A band-filling lower bound for the infinite-U Hubbard model on the square lattice at n = 5/6

Spin-½ electrons move on an infinite two-dimensional lattice, and the operators c are projected so that no site is doubly occupied. The bond vectors, in the lattice basis, are (1,0), (0,1). Each site has four bonds.

  H = −Σ_bonds t T_ij,

with T_ij = Σ_σ (c†_iσ c_jσ + h.c.) and n_i = n_i↑ + n_i↓. Here t = 1. There are n = 5/6 electrons per site, and e is the ground-state energy per site. How well does Pauli's principle for the projected operators bound e?

Bounds are rounded outwards (lower ones down, upper ones up), and a tiny safety margin can shift even round values. Gaps and percentages come from the printed numbers.

All sites are equivalent, so a ground state averaged over lattice symmetries and spin rotations has ⟨n_iσ⟩ = 5/12. The projected operators obey {c_iσ, c†_jσ} = δ_ij (1 − n_i,−σ), so a level ε of the hopping matrix holds at most 7/12 of an electron of each spin. For any μ,
  e ≥ (5/6)μ + 2 avg f(ε), with f = min(0, τ) and τ = (7/12)(ε − μ),
where avg is the mean over the levels.

The band is ε = −2 cos k₁ − 2 cos k₂. Let w sum the products of t over the walks of j steps from the origin to each site. By j:
    1: 1 on (−1,0), (0,−1), (0,1), (1,0). Σw² = 4.
    2: 4 on (0,0); 2 on (−1,−1), (−1,1), (1,−1), (1,1); 1 on (−2,0), (0,−2), (0,2), (2,0). Σw² = 36.
    3: 9 on (−1,0), (0,−1), (0,1), (1,0); 3 on (−2,−1), (−2,1), (−1,−2), (−1,2), (1,−2), (1,2), (2,−1), (2,1); 1 on (−3,0), (0,−3), (0,3), (3,0). Σw² = 400.
    4: 36 on (0,0); 24 on 4 sites; 16 on 4 sites; 6 on 4 sites; 4 on 8 sites; 1 on 4 sites. Σw² = 4900.
    5: 100 on 4 sites; 50 on 8 sites; 25 on 4 sites; 10 on 8 sites; 5 on 8 sites; 1 on 4 sites. Σw² = 63504.
    6: 400 on (0,0); 300 on 4 sites; 225 on 4 sites; 120 on 4 sites; 90 on 8 sites; 36 on 4 sites; 20 on 4 sites; 15 on 8 sites; 6 on 8 sites; 1 on 4 sites. Σw² = 853776.
The moment M_j = avg ε^j is (−1)^j w at the start, and M_2j = Σw². So M_2 = 4, M_4 = 36, M_6 = 400 and M_8 = 4900, and odd ones vanish.

A site's |t| add up to 4, so x = ε/4 lies in [−1, 1], and any polynomial p(x) ≤ f there gives a bound. It suffices that p ≤ 0 and p ≤ τ, which exact root isolation confirms. The mean of x^j is M_j/4^j, shown rounded where it is long.
  μ = 1: τ = (7/12)ε − 7/12, p = −1.043x² + 1.688x − 0.684, and 5/6 + 2(−0.684 − 1.043 × 0.25) gives e ≥ −1.0562.
  μ = 1.7: τ = (7/12)ε − 119/120, p = −0.405x⁴ − 0.777x³ − 0.452x² + 2.257x − 0.996, and 17/12 + 2(−0.996 − 0.452 × 0.25 − 0.405 × 0.14063) gives e ≥ −0.9153.
  μ = 1.4: τ = (7/12)ε − 49/60, p = 0.788x⁶ + 0.832x⁵ − 0.99x⁴ − 1.558x³ − 0.555x² + 2.301x − 0.819, and 7/6 + 2(−0.819 − 0.555 × 0.25 − 0.99 × 0.14063 + 0.788 × 25/256) gives e ≥ −0.8734.
For the last, with each entry rounded from its exact value:
ε | τ | f | p
−4 | −3.150 | −3.150 | −3.151
−3 | −2.567 | −2.567 | −2.570
−2 | −1.983 | −1.983 | −1.989
−1 | −1.400 | −1.400 | −1.409
0 | −0.817 | −0.817 | −0.819
1 | −0.233 | −0.233 | −0.306
2 | 0.350 | 0 | −0.026
3 | 0.933 | 0 | −0.038
4 | 1.517 | 0 | −0.001

Upper bounds come from trial states. Uncorrelated sites, filled at random, have energy 0. A Fermi sea with one fixed spin direction on each site (a net spin of 0.42 per site) gives e ≤ −0.5068. Separate strips holding 7/8 of the bonds, in matrix-product states of bond dimension 50, give e ≤ −0.4732. A gap is the distance from a lower bound to −0.5068, relative to the energy 0.5068 gained over the uncorrelated sites.

Higher degrees use longer walks:
highest degree allowed | μ | lower bound | gap | seconds
2 | 1 | −1.0562 | 108% | 0.1
4 | 1.7 | −0.9153 | 81% | <0.1
6 | 1.4 | −0.8734 | 72% | 0.1
8 | 1.23 | −0.8499 | 68% | 0.1
12 | 1.14 | −0.8381 | 65% | 0.2
16 | 1.21 | −0.8308 | 64% | 0.3
24 | 1.2 | −0.8255 | 63% | 0.4

Without the projection, the degree-24 bound on the free band is −1.6087, a gap of 217%. The table's last row closes 71% of that.

Anderson's bound instead spreads one cell of H − μN over equivalent terms of an operator h on the sites 00 01 02 10 11 12, numbered from 1, and takes its lowest level over all particle numbers. Sites are named by position, so 10 is the site at (1,0). The best weights, at μ = 3.33, round to
  h = −1.15(T_12 + T_23 + T_45 + T_56)/4 − 0.69(T_14 + T_36)/2 − 0.16 T_25 − 2.09(n_1 + n_3 + n_4 + n_6)/4 − 1.24(n_2 + n_5)/2.
With 0, 1, 2, … electrons the lowest levels are about 0.00, −1.23, −2.25, −2.90, −3.31, −3.442, −3.33. The proved minimum gives e ≥ −3.4417 + 3.33 × 5/6 = −0.6667.
Below, n varies, and new upper bounds are from mean-field states.
n | no projection | degree 24 | cluster | upper bound
1/8 | −0.4547 | −0.4517 | −0.5001 | −0.4080
1/4 | −0.8205 | −0.7964 | −0.8906 | −0.6563
1/2 | −1.3207 | −1.1330 | −1.1637 | −0.8105
3/4 | −1.5699 | −0.9970 | −0.8518 | −0.6563
5/6 | −1.6087 | −0.8255 | −0.6667 | −0.5068
7/8 | −1.6222 | −0.6941 | −0.5001 | −0.4080
The cluster beats the degree-24 bound at n = 3/4, 5/6 and 7/8.

Result: −0.6667 ≤ e ≤ −0.5068, a gap of 32%. The lower bound comes from the cluster, as worked above.